Stretching zero-point energy of ethyl hypofluorite

Consider the 8 bonds of ethyl hypofluorite (SMILES CCOF), with the dihedral F–O–C–C near 180°, leaving out all other motion: 1 is O–F (1.434 Å, a = 1.99 Å⁻¹); 2 is C–O (1.416 Å, a = 2.01 Å⁻¹); 3 is C–C (1.521 Å, a = 1.75 Å⁻¹); 4 and 5 are C–H (1.105 Å, a = 1.97 Å⁻¹); 6 and 7 are C–H (1.100 Å, a = 1.93 Å⁻¹); 8 is C–H (1.101 Å, a = 1.92 Å⁻¹). With Δrᵢ a bond's extension and aᵢ its Morse parameter, let xᵢ = aᵢΔrᵢ ∈ ℝ, pᵢ = −i∂/∂xᵢ and yᵢ = 1 − exp(−xᵢ). Wilson's kinetic matrix and B3LYP/def2-SVP force constants, rounded and without couplings under 0.4%, give symmetric matrices g and f. In cm⁻¹, H = p·gp + y·fy, with

p·gp = 7.69p₁² + 9.93p₂² + 8.6p₃² + 70.4(p₄² + p₅²) + 67.5(p₆² + p₇²) + 66.8p₈² − 2.2p₁p₂ − 2.7p₂p₃ − 3.8(p₂p₄ + p₂p₅) − 3.5(p₃p₄ + p₃p₅ + p₄p₅) − 3.4(p₃p₆ + p₃p₇) − 3.1p₃p₈ − 3.3(p₆p₇ + p₆p₈ + p₇p₈),
y·fy = 29300y₁² + 31000y₂² + 37700y₃² + 33300(y₄² + y₅²) + 36100(y₆² + y₇²) + 36500y₈² + 4600(y₁y₂ + y₂y₃) − 1000y₁y₃ + 310(y₁y₄ + y₁y₅) + 2800(y₂y₄ + y₂y₅) − 280y₂y₈ + 930(y₃y₄ + y₃y₅) + 1000(y₃y₆ + y₃y₇) + 620y₃y₈ + 640y₄y₅ + 300y₆y₇.

Bound its lowest eigenvalue E. All claims are about this model, not about experiment.

Bounds, including any figure marked "at least", are rounded outwards (lower ones down, upper ones up); within lower bounds, ε and d·η/2 are rounded up, and the bonds' energies down. The percentages below come from the printed numbers.

Uncoupled, each bond would be a Morse oscillator with energy √(gᵢᵢfᵢᵢ) − gᵢᵢ/4, in all 472.753 + 552.342 + 567.253 + 2·1513.517 + 2·1544.134 + 1544.774 = 9252.424. Since |2gᵢⱼpᵢpⱼ| ≤ ε(gᵢᵢpᵢ² + gⱼⱼpⱼ²) for ε = |gᵢⱼ|/√(gᵢᵢgⱼⱼ), and likewise for f, paying for the cross terms leaves the shares (0.874, 0.583, 0.502, 0.831, 0.831, 0.879, 0.879, 0.885) of the gᵢᵢ and (0.897, 0.762, 0.851, 0.927, 0.927, 0.981, 0.981, 0.986) of the fᵢᵢ. So E ≥ 418.6 + 368.35 + 371.08 + 2·1329.21 + 2·1434.72 + 1443.84 = 8129.73, and with one quantum in bond 2 the next level is at least 8857.75.

Completing a square with any vector field F(x) gives p·gp ≥ div F − F·g⁻¹F. Take F = N(y − η) for a matrix N with diagonal d, so that div F = Σdᵢ(1 − yᵢ), and put η = f⁻¹d/2. What remains is a quadratic form, and

E ≥ tr N − d·η/2 whenever f − Nᵀg⁻¹N ⪰ 0.

For N = diag(451.3, 469.1, 394.7, 1456.5, 1456.5, 1486.3, 1486.3, 1483.6) that matrix has the pivots 2370, 7280, 17900, 2410, 1840, 2720, 2120, 3.38, and E ≥ 8684.3 − 80.11. The choice N = √(gf) makes the matrix vanish. Its trace is half the sum of the harmonic frequencies 936.7, 1058.1, 1156.5, 3034.2, 3049.4, 3085.1, 3153.4, 3163.1, which before their rounding is at least 9318.19. It has d = (471.79, 544.85, 560.59, 1529.71, 1529.71, 1560.31, 1560.31, 1560.91) and η = (0.00745, 0.00587, 0.00588, 0.0224, 0.0224, 0.0214, 0.0214, 0.0214), whose unrounded values give d·η/2 ≤ 89.38.

From above, take the product of exp(−bᵢ(1 − mᵢ)xᵢ + bᵢyᵢ), with b = (61.73, 55.87, 66.21, 21.75, 21.75, 23.13, 23.13, 23.38) and means ⟨y⟩ = m = (0.00749, 0.00602, 0.00599, 0.0224, 0.0224, 0.0214, 0.0214, 0.0214). Its energy is 4583.24 (kinetic) + 4582.26 (variances) + 89.51 (m·fm). Ritz's method multiplies it by polynomials in y. Each distance below is to the best opposite bound, 9228.81 or 9228.93, relative to the anharmonic correction 89.38.

method | bound | distance | time
N diagonal | ≥ 8604.19 | 699% | 40 ms
N on bonds that meet (34 entries) | ≥ 9212.1 | 19% | 80 ms
N full (64 entries) | ≥ 9228.81 | 0.13% | 30 ms
degree 0 (1 function) | ≤ 9255.1 | 29% | 60 ms
degree 2 (45 functions) | ≤ 9229.65 | 0.94% | 80 ms
degree 4 (495 functions) | ≤ 9228.94 | 0.15% | 100 ms
degree 6 (3003 functions) | ≤ 9228.93 | 0.13% | 300 ms

Temple's inequality cannot start, since 8857.75 is 371 below the trial energy. So 9228.81 ≤ E ≤ 9228.93 for ethyl hypofluorite, and the uncoupled value is too high by at least 23.

Forcing some entries of N to zero, and maximizing its trace again, shows what the 5 kinds of pair with the largest |NᵢⱼNⱼᵢ| are worth; the loss is the fall in the lower bound. Couplings are relative to the geometric mean of the diagonal, and the correlation of the y's is the Ritz state's.

pairs | bonds | in g | in f | correlation | loss
(2,3) | C–O, C–C | −0.146 | 0.067 | −0.110 | 46
(3,4) (3,5) | C–C, C–H | −0.071 | 0.013 | −0.036 | 78
(3,8) | C–C, C–H | −0.065 | 0.008 | −0.033 | 48
(3,6) (3,7) | C–C, C–H | −0.071 | 0.014 | −0.038 | 72
(2,4) (2,5) | C–O, C–H | −0.072 | 0.044 | −0.051 | 37

For other masses, recalculate the full N, and the Ritz value at degree 6 with b and m adapted to the new g. A deuteron on bond 4 makes g₄₄ = 37.97 and 8827.69 ≤ E ≤ 8827.81. A deuteron on bond 6 makes g₆₆ = 36.37 and 8820.17 ≤ E ≤ 8820.28. A deuteron on bond 8 makes g₈₈ = 35.99 and 8820.15 ≤ E ≤ 8820.27. These brackets do not decide which site is lowest.

Gaps and ratios use the printed bounds unless stated. Intermediate decimals and uncertified values are each rounded from full precision. The final lower bound is that of the full N, kept to eight decimals.